The vorticity at which a superconducting ring nucleates in a uniform field

The linearized Ginzburg–Landau operator H = (−i∇ − A)² − 6r² acts on the continuum ring 2/3 < r < 1, with ψ = 0 at r = 2/3 and ∂ψ/∂r = 0 at r = 1. The field is B = 4, in the hole too, so A_φ = 2r. Which angular factor e^(imφ) has the lowest level E, and what is E?

Bounds are rounded outwards (lower ones down, upper ones up). Gaps come from the printed numbers.

The enclosed flux is Φ = 2r² quanta, and sector m has the potential (m − Φ)²/r² − 6r². Since 8/9 ≤ Φ ≤ 2, any m < 0 or m > 2 has a higher potential everywhere than the nearer of those two, and can't be lowest. Put r = 2/3 + (1/3)x and call the radial function f(x). For f > 0 obeying the boundary conditions, a sector's lowest level lies within the range of Hf/f (Barta). When its numerator and denominator are expanded in x^j(1 − x)^(n − j), with n the larger degree, Hf/f is a weighted mean of the ratios of their coefficients. Numerical solutions suggest separating the sectors at 14.29.

m = 2: Hf = [−(324 + 324x + 81x²)f″ − (162 + 81x)f′ + (4 − 352x − 120x² − 16x³ − 2x⁴)f]/(36 + 36x + 9x²), with f′(1) = 0.
  f = x(100 − 25x − 17x² − 8x³ + 9x⁴ − 2x⁵), f′ = 100 − 50x − 51x² − 32x³ + 45x⁴ − 12x⁵,
  Hf/f = (49648 + 45214x − 12907x² − 28450x³ + 8251x⁴ + 3938x⁵ − 214x⁶ + 112x⁷ + 14x⁸ + 4x⁹)/(3600 + 2700x − 612x² − 1125x³ − 117x⁴ + 180x⁵ + 9x⁶ − 18x⁷).
The ratios are 49648/3600 ≈ 13.79, 492046/35100 ≈ 14.02, 2136133/150588 ≈ 14.19, 5317625/372591 ≈ 14.27, 8354136/585081 ≈ 14.28, 8587326/603900 ≈ 14.22, 5779719/409239 ≈ 14.12, 2461131/175392 ≈ 14.03, 604098/43092 ≈ 14.02, 65610/4617 ≈ 14.21, all below 14.29.

m = 0: Hf = [−(162 + 81x)f″ − 81f′ − (16 + 24x + 12x² + 2x³)f]/(18 + 9x).
  f = x(20 − 5x − 6x² + 2x³), f′ = 20 − 10x − 18x² + 8x³,
  Hf/f = (7132 + 86x − 2616x² + 132x³ + 34x⁴ − 12x⁵ − 4x⁶)/(360 + 90x − 153x² − 18x³ + 18x⁴).
The ratios are 7132/360 ≈ 19.81, 42878/2250 ≈ 19.06, 104794/5697 ≈ 18.39, 133168/7470 ≈ 17.83, 92574/5346 ≈ 17.32, 33210/1980 ≈ 16.77, 4752/297 ≈ 16.00, all above 14.29.

m = 1: Hf = [−(324 + 324x + 81x²)f″ − (162 + 81x)f′ − (95 + 208x + 84x² + 16x³ + 2x⁴)f]/(36 + 36x + 9x²).
  f = x(244 − 61x − 57x² + 5x³ + 7x⁴ − x⁵), f′ = 244 − 122x − 171x² + 20x³ + 35x⁴ − 6x⁵,
  Hf/f = (127156 + 93877x − 28880x² − 35189x³ + 88x⁴ + 2169x⁵ − 346x⁶ − 38x⁷ + 2x⁸ + 2x⁹)/(8784 + 6588x − 2052x² − 2421x³ − 81x⁴ + 261x⁵ + 27x⁶ − 9x⁷).
The ratios are 127156/8784 ≈ 14.48, 1238281/85644 ≈ 14.46, 5299752/366876 ≈ 14.45, 13072311/905535 ≈ 14.44, 20461242/1418013 ≈ 14.43, 21057020/1459665 ≈ 14.43, 14232846/986805 ≈ 14.42, 6084675/422109 ≈ 14.41, 1490130/103572 ≈ 14.39, 158841/11097 ≈ 14.31, all above 14.29.

So the ground state has m = 2. Polynomials fitted to flatten Hf/f about the numerical energies, checked exactly, for it and for m = 1, which lies about 0.260 higher:
degree | E ≥ | E ≤ | m = 1 level ≥ | ≤ | E's gap/splitting | seconds
3 | 12.4 | 17.2 | 10.8 | 18.2 | 18 | 0.007
4 | 13.3 | 15.9 | 14.0 | 15.3 | 10 | 0.02
6 | 14.1322 | 14.1420 | 14.3954 | 14.3982 | 0.038 | 0.02
8 | 14.13656 | 14.13708 | 14.396781 | 14.396869 | 0.0020 | 0.03
11 | 14.1368170 | 14.1368182 | 14.39682470 | 14.39682484 | 4.6e-6 | 0.04

The candidate sectors' lowest levels are about 17.149 (m = 0), 14.397 (m = 1) and 14.137 (m = 2).

The lowest sector as B is scaled:
factor | m | lower | upper
0.3 | 0 | 14.1600 | 14.1601
0.55 | 1 | 13.9050 | 13.9051
0.85 | 1 | 14.0852 | 14.0853
1 | 2 | 14.1368 | 14.1369
1.1 | 2 | 14.0272 | 14.0273
So E is lower at factor 0.55 than at 0.3, although the field is stronger.